Low levels of the Cornell potential for bottom–charm mesons, bounded by tangent power laws

In the continuum in three dimensions, H = −0.4∇² + V(r), in GeV and GeV⁻¹, for a reduced mass of 1.25, with V(r) = −0.25/r + 0.2r. A level (n,ℓ) has n radial nodes and angular momentum ℓ. Bound (0,0), (0,1), (1,0), (0,2), (1,1), (0,3), (0,4), (2,1) and (1,3), with errors relative to each level's kinetic energy.

Bounds are rounded outwards (lower ones down, upper ones up). Errors and gaps come from the printed numbers.

Here V′ = 0.25/r² + 0.2 is positive, and V″ = −0.5/r³. If V is a convex function of h(r), each tangent c + a h lies below V and bounds every level from below, by min–max. Concavity gives upper bounds. Any contact radius t is valid. The tables round the best t, and give the tangent's a and c, the level in the potential a h, and the bound that results. Errors are measured from the middle of the node count's intervals, in the last table.

For h = −1/r, rV″ + 2V′ = 0.4 is positive, so V is convex in h. Then a = 0.25 + 0.2t² and c = 0.4t. The Coulomb levels give E ≥ c − 0.625a²/N², with N = n + ℓ + 1. This is best where t³V′ = 0.25t + 0.2t³ equals 0.8N².
level | N | t | a | c | level of a h | lower | error
(0,0) | 1 | 1.33 | 0.60378 | 0.5320 | −0.2278 | 0.304 | 38%
(0,1) | 2 | 2.4 | 1.402 | 0.9600 | −0.3071 | 0.652 | 28%
(1,0) | 2 | 2.4 | 1.402 | 0.9600 | −0.3071 | 0.652 | 67%
(0,2) | 3 | 3.2 | 2.298 | 1.2800 | −0.3667 | 0.913 | 21%
(1,1) | 3 | 3.2 | 2.298 | 1.2800 | −0.3667 | 0.913 | 53%
(0,3) | 4 | 3.9 | 3.292 | 1.5600 | −0.4233 | 1.136 | 16%
(0,4) | 5 | 4.6 | 4.482 | 1.8400 | −0.5022 | 1.337 | 14%
(2,1) | 4 | 3.9 | 3.292 | 1.5600 | −0.4233 | 1.136 | 65%
(1,3) | 5 | 4.6 | 4.482 | 1.8400 | −0.5022 | 1.337 | 37%

For h = r², rV″ − V′ = −0.75/r² − 0.2 is negative, so V is concave in h. Then a = 0.125/t³ + 0.1/t and c = 0.1t − 0.375/t. The oscillator gives E ≤ c + M√(0.4a), with M = 4n + 2ℓ + 3. This is best where t³V′ = 0.25t + 0.2t³ equals 0.2M².
level | M | t | a | c | level of a h | upper | error
(0,0) | 3 | 1.88 | 0.07200 | −0.0115 | 0.5091 | 0.498 | 34%
(0,1) | 5 | 2.8 | 0.04141 | 0.1461 | 0.6435 | 0.790 | 15%
(1,0) | 7 | 3.5 | 0.03149 | 0.2429 | 0.7856 | 1.029 | 31%
(0,2) | 7 | 3.5 | 0.03149 | 0.2429 | 0.7856 | 1.029 | 9.6%
(1,1) | 9 | 4.2 | 0.025497 | 0.3307 | 0.9089 | 1.240 | 21%
(0,3) | 9 | 4.2 | 0.025497 | 0.3307 | 0.9089 | 1.240 | 7.0%
(0,4) | 11 | 4.9 | 0.021471 | 0.4135 | 1.0194 | 1.433 | 5.5%
(2,1) | 13 | 5.5 | 0.018933 | 0.4818 | 1.1313 | 1.614 | 22%
(1,3) | 13 | 5.5 | 0.018933 | 0.4818 | 1.1313 | 1.614 | 14%

For h = r, V″ = −0.5/r³ is negative, so V is concave in h. Then a = 0.25/t² + 0.2 and c = −0.5/t. By scaling, E ≤ c + 0.4ε(2.5a)^(2/3), where ε is a node-count bound for −∇² + r.
level | ε | t | a | c | level of a h | upper | error
(0,0) | 2.3382 | 1.75 | 0.2816 | −0.2857 | 0.7402 | 0.455 | 18%
(0,1) | 3.3613 | 2.7 | 0.234294 | −0.18519 | 0.94124 | 0.757 | 4.8%
(1,0) | 4.088 | 3.3 | 0.22296 | −0.1515 | 1.1075 | 0.956 | 12%
(0,2) | 4.2482 | 3.5 | 0.220408 | −0.14286 | 1.14212 | 0.9993 | 1.9%
(1,1) | 4.8845 | 4 | 0.21563 | −0.1250 | 1.2941 | 1.170 | 5.1%
(0,3) | 5.051 | 4.1 | 0.214872 | −0.12195 | 1.33511 | 1.2132 | 1.0%
(0,4) | 5.7945 | 4.8 | 0.2108507 | −0.1041667 | 1.5124673 | 1.4084 | 0.63%
(2,1) | 6.2077 | 5.1 | 0.20961 | −0.0980 | 1.6140 | 1.516 | 4.2%
(1,3) | 6.3322 | 5.2 | 0.209246 | −0.09615 | 1.64442 | 1.5483 | 1.7%

A validated node count gives the true levels. They are shown with the gap between the best bounds above, the uncertified kinetic energy and mean radius, and the local power 1 + rV″/V′ there:
level | E between | envelope gap | ⟨T⟩ | ⟨r⟩ | power
(0,0) | 0.4074 and 0.4075 | 56% | 0.269 | 1.69 | 0.39
(0,1) | 0.7417 and 0.7418 | 33% | 0.320 | 2.65 | 0.70
(1,0) | 0.9097 and 0.9098 | 79% | 0.387 | 3.24 | 0.79
(0,2) | 0.99201 and 0.99202 | 22% | 0.384 | 3.44 | 0.81
(1,1) | 1.1474 and 1.1475 | 59% | 0.439 | 3.97 | 0.85
(0,3) | 1.20866 and 1.20867 | 17% | 0.446 | 4.14 | 0.86
(0,4) | 1.40519 and 1.40520 | 14% | 0.505 | 4.78 | 0.90
(2,1) | 1.4930 and 1.4931 | 70% | 0.546 | 5.10 | 0.91
(1,3) | 1.53917 and 1.53919 | 38% | 0.551 | 5.23 | 0.91

Of the eight steps between these levels in order of energy, the envelopes prove (0,0) < (0,1) and (0,3) < (0,4). Convexity in −1/r itself (Baumgartner–Grosse–Martin) puts (1,0) above (0,1), (1,1) above (0,2) and (1,3) above (0,4), in fact by 0.17, 0.16 and 0.13. Concavity in r² puts (1,0) below (0,2), (1,1) below (0,3) and (2,1) below (1,3), in fact by 0.082, 0.061 and 0.046.